The transverse-field Ising model on an octahedron, at Γ = 2

With Pauli matrices on 6 sites, H = C − Γ Σ Xᵢ and C = Σ J ZᵢZⱼ over 12 bonds:
J = 1 on 1–2, 1–3, 1–4, 1–5, 2–3, 2–5, 2–6, 3–4, 3–6, 4–5, 4–6, 5–6
Bound the lowest energy E₀.

Bounds are rounded outwards (lower ones down, upper ones up), and the values g(b) are rounded down before they are summed. Errors come from the printed bounds.

C is least, −4, in 18 configurations, such as {2,4} down, which frustrates 1–3, 1–5, 3–6, 5–6. So −4 − 6×2 = −16 ≤ E₀ ≤ −12, the energy with every X = 1. Give each site half of its bonds' energy, of size at most ½Σ|J|. Xᵢ anticommutes with that, so E₀ ≥ −6×√(2² + 2²) ≥ −16.971. That ignores frustration. Sharing out only 0.35C, and bounding the rest by C's minimum, E₀ ≥ −0.65×4 − 6×√(2² + 0.7²) ≥ −15.314.

No off-diagonal element is positive, so E₀ ≥ min Hψ/ψ over configurations, for any ψ > 0 (Barta). Take ψ = r^(C/2) with r = 0.826. If flipping site i raises C by 2bᵢ, then Hψ/ψ = Σ g(bᵢ) with g(b) = −b/2 − 2×0.826ᵇ, which is at least −2.932 at b = 4, −2.365 at 2, −2 at 0, −1.932 at −2, −2.297 at −4. The worst configuration at each value of C:
C | configurations | down spins of the worst | Hψ/ψ
−4 | 18 | {2,4} | 2g(4) + 4g(0) ≥ −13.864
0 | 32 | {1,2} | 2g(2) + 2g(0) + 2g(−2) ≥ −12.594
4 | 12 | {1} | g(4) + 4g(−2) + g(−4) ≥ −12.957
12 | 2 | {} | 6g(−4) ≥ −13.782
So Barta's bound is E₀ ≥ −13.864.

The eigenvector certifies −13.11522 ≤ E₀ ≤ −13.11521. It has mean X ≈ 0.93, and weight ≈ 0.58 on the 18 minima of C. Optimized Barta and Rayleigh bounds, with sizes counted after symmetry, and errors from that upper end relative to the 1.11521 that it gains below −12:
  log ψ ∝ C (1 parameter): −13.857 (67%) and −13.084 (2.8%)
  + ZᵢZⱼ at distance 2 (2 parameters): −13.195 (7.2%) and −13.11472 (0.044%)
  + any function of each bᵢ (4 parameters): −13.11529 (<0.01%) and −13.11521 (<0.01%)
Minimizing ⟨H⟩ subject only to ⟨O†O⟩ ≥ 0 needs no enumeration. It gives −13.186 (6.3%; 7 moments) with O spanned by 1 and single Paulis, −13.186 (6.3%; 11 moments) with bond ZZ too and −13.11522 (<0.01%; 36 moments, 0.1 s) with all bond strings.

The two simple lower bounds at other fields, each retuned, with wC shared out among the sites and the rest bounded by C's minimum:
Γ | w | anticommutation ≥ | r | Barta ≥ | E₀ ≤
0.25 | 0.05 | −5.42 | 0.55 | −5.05 | −4.77
1 | 0.2 | −9.67 | 0.735 | −8.59 | −7.86
3 | 0.55 | −20.98 | 0.87 | −19.44 | −18.79
10 | 1 | −61.19 | 0.9537 | −60.55 | −60.27